Sums of squares for a spin-½ chain with YY, X and Z terms

Each site n ∈ ℤ has a spin ½, with Pauli matrices Xₙ, Yₙ, Zₙ, and

H = Σₙ [YₙYₙ₊₁ − 0.5 Xₙ + Zₙ].

Bound the ground-state energy per site, e, by writing H as a constant plus squares.

Bounds are rounded outwards (lower ones down, upper ones up), but values after ≈ are rounded to the nearest. Gaps come from the printed numbers.

Term by term, e ≥ −2.5. Anticommuting terms do better: (Y₁Y₂ − 0.5X₁ + Z₁)² = 2.25, so e ≥ −1.5.

A square A†A has a nonnegative mean, and a Pauli string's lies in [−1, 1]. Write ≃ for equality once summed over translates.
A = 3Y₁ + 6iX₂ + 9Y₂ + 3iZ₂ + 3Y₃ − Y₄ has A†A = 145 − 54X₂ + 108Z₂ + 54Y₁Y₂ + 54Y₂Y₃ − 6Y₃Y₄ + 18Y₁Y₃ − 18Y₂Y₄ − 6Y₁Y₄ ≃ 145 − 54X₁ + 108Z₁ + 102Y₁Y₂ − 6Y₁Y₄.
The summand of H is then ≃ (1/108) A†A − 145/108 + (1/18) Y₁Y₂ + (1/18) Y₁Y₄, so e ≥ −145/108 − 1/18 − 1/18 = −157/108 ≈ −1.4537.

A better choice:
B = 2 − X₃ + 2Z₃ + Y₃Y₄ + iY₁X₃ has B†B = 11 − 4X₃ + 8Z₃ + 4Y₃Y₄ − 4Y₁Y₃ + 2Y₁Z₃Y₄ ≃ 11 − 4X₁ + 8Z₁ + 4Y₁Y₂ − 4Y₁Y₃ + 2Y₁Z₃Y₄.
C = 6 − 2X₄ + 4Z₄ + 3Y₃Y₄ + 2Y₄Y₅ − iY₁X₃ has C†C = 70 − 24X₄ + 48Z₄ + 36Y₃Y₄ + 24Y₄Y₅ + 12Y₃Y₅ − 6Y₁Z₃Y₄ ≃ 70 − 24X₁ + 48Z₁ + 60Y₁Y₂ + 12Y₁Y₃ − 6Y₁Z₃Y₄.
The summand of H is then ≃ (1/24) B†B + (1/72) C†C − 103/72, so e ≥ −103/72 ≈ −1.4306.

A better choice:
D = 7 − 2X₂ + 4Z₂ + 2iX₁Y₂ + 5Y₁Y₂ + iZ₁Y₂ + 2Y₂Y₃ has D†D = 103 − 10X₁ + 20Z₁ − 28X₂ + 56Z₂ + 16X₁X₂ + 8X₁Z₂ + 70Y₁Y₂ + 8Z₁X₂ + 4Z₁Z₂ + 28Y₂Y₃ + 20Y₁Y₃ ≃ 103 − 38X₁ + 76Z₁ + 16X₁X₂ + 8X₁Z₂ + 98Y₁Y₂ + 8Z₁X₂ + 4Z₁Z₂ + 20Y₁Y₃.
E = 11 − 4X₂ + 8Z₂ − 4iX₁Y₂ − 2iZ₁Y₂ + 5Y₂Y₃ − 2iX₁Y₃ − iZ₁Y₃ − 3Y₂Y₄ has E†E = 260 − 88X₂ + 176Z₂ − 64X₁X₂ − 32X₁Z₂ − 32Z₁X₂ − 16Z₁Z₂ + 130Y₂Y₃ − 30Y₃Y₄ − 66Y₂Y₄ ≃ 260 − 88X₁ + 176Z₁ − 64X₁X₂ − 32X₁Z₂ + 100Y₁Y₂ − 32Z₁X₂ − 16Z₁Z₂ − 66Y₁Y₃.
F = 1 − iX₁Y₃ − Y₁Y₃ has F†F = 3 + 2Z₁ − 2Y₁Y₃.
The summand of H is then ≃ (1/123) D†D + (1/492) E†E + (1/82) F†F − 115/82 − (1/82) X₁ − (1/246) Y₁Y₃, so e ≥ −115/82 − 1/82 − 1/246 = −349/246 ≈ −1.4187.

Matrix-product states of bond dimension χ give e ≤ −1.3549 (χ = 2) and −1.3562 (χ = 4 to 32). From its unrounded means, the best has ⟨D†D⟩ = 1.43, ⟨E†E⟩ = 14.2 and ⟨F†F⟩ = 0.92. With their weights these contribute 0.0116 + 0.0289 + 0.0112 = 0.0517 to its excess of about 0.0625 over −349/246, and the leftover strings the rest. The best product state found has −1.3125, which puts the correlation energy at about 0.0437. Gaps to −1.3562 below are fractions of that.

A semidefinite program finds the best squares built from all strings, of limited length, in a window of sites, with leftover terms of H bounded by their size:

most factors | most sites spanned | window | strings | e ≥ | gap | time
1 | 1 | 4 | 13 | −1.410 | 123% | 0.01 s
1 | 1 | 12 | 37 | −1.388 | 73% | 0.02 s
2 | 2 | 4 | 40 | −1.388 | 73% | 0.02 s
2 | 2 | 10 | 112 | −1.3641 | 18% | 0.3 s
2 | 3 | 6 | 100 | −1.369 | 29% | 0.2 s
3 | 3 | 4 | 112 | −1.388 | 73% | 0.1 s
3 | 3 | 6 | 208 | −1.369 | 29% | 2 s
2 | 3 | 10 | 184 | −1.3607 | 10% | 2 s

So −1.3607 ≤ e ≤ −1.3562. The lower bound comes from the row (2, 3, 10), by a separate certificate that is not printed. The row (2, 2, 10) falls from −1.3641 to −1.369 when the squares may not use Xₙ anywhere, −1.368 without Yₙ, −1.3656 without Zₙ, −1.3647 without YₙZₙ₊₁, −1.3647 without YₙXₙ₊₁, −1.3647 without XₙYₙ₊₁, −1.3647 without the identity and −1.3646 without YₙYₙ₊₁. Other strings, which it uses no more than these, were not tested.

uncertified mean | best row's optimum | trial state
YₙYₙ₊₁ | −0.546 | −0.517
Xₙ | 0.326 | 0.336
Zₙ | −0.651 | −0.671
XₙXₙ₊₁ | 0.344 | 0.361
XₙZₙ₊₁ | −0.165 | −0.172
ZₙXₙ₊₁ | −0.165 | −0.172
ZₙZₙ₊₁ | 0.591 | 0.619
YₙYₙ₊₂ | 0.424 | 0.370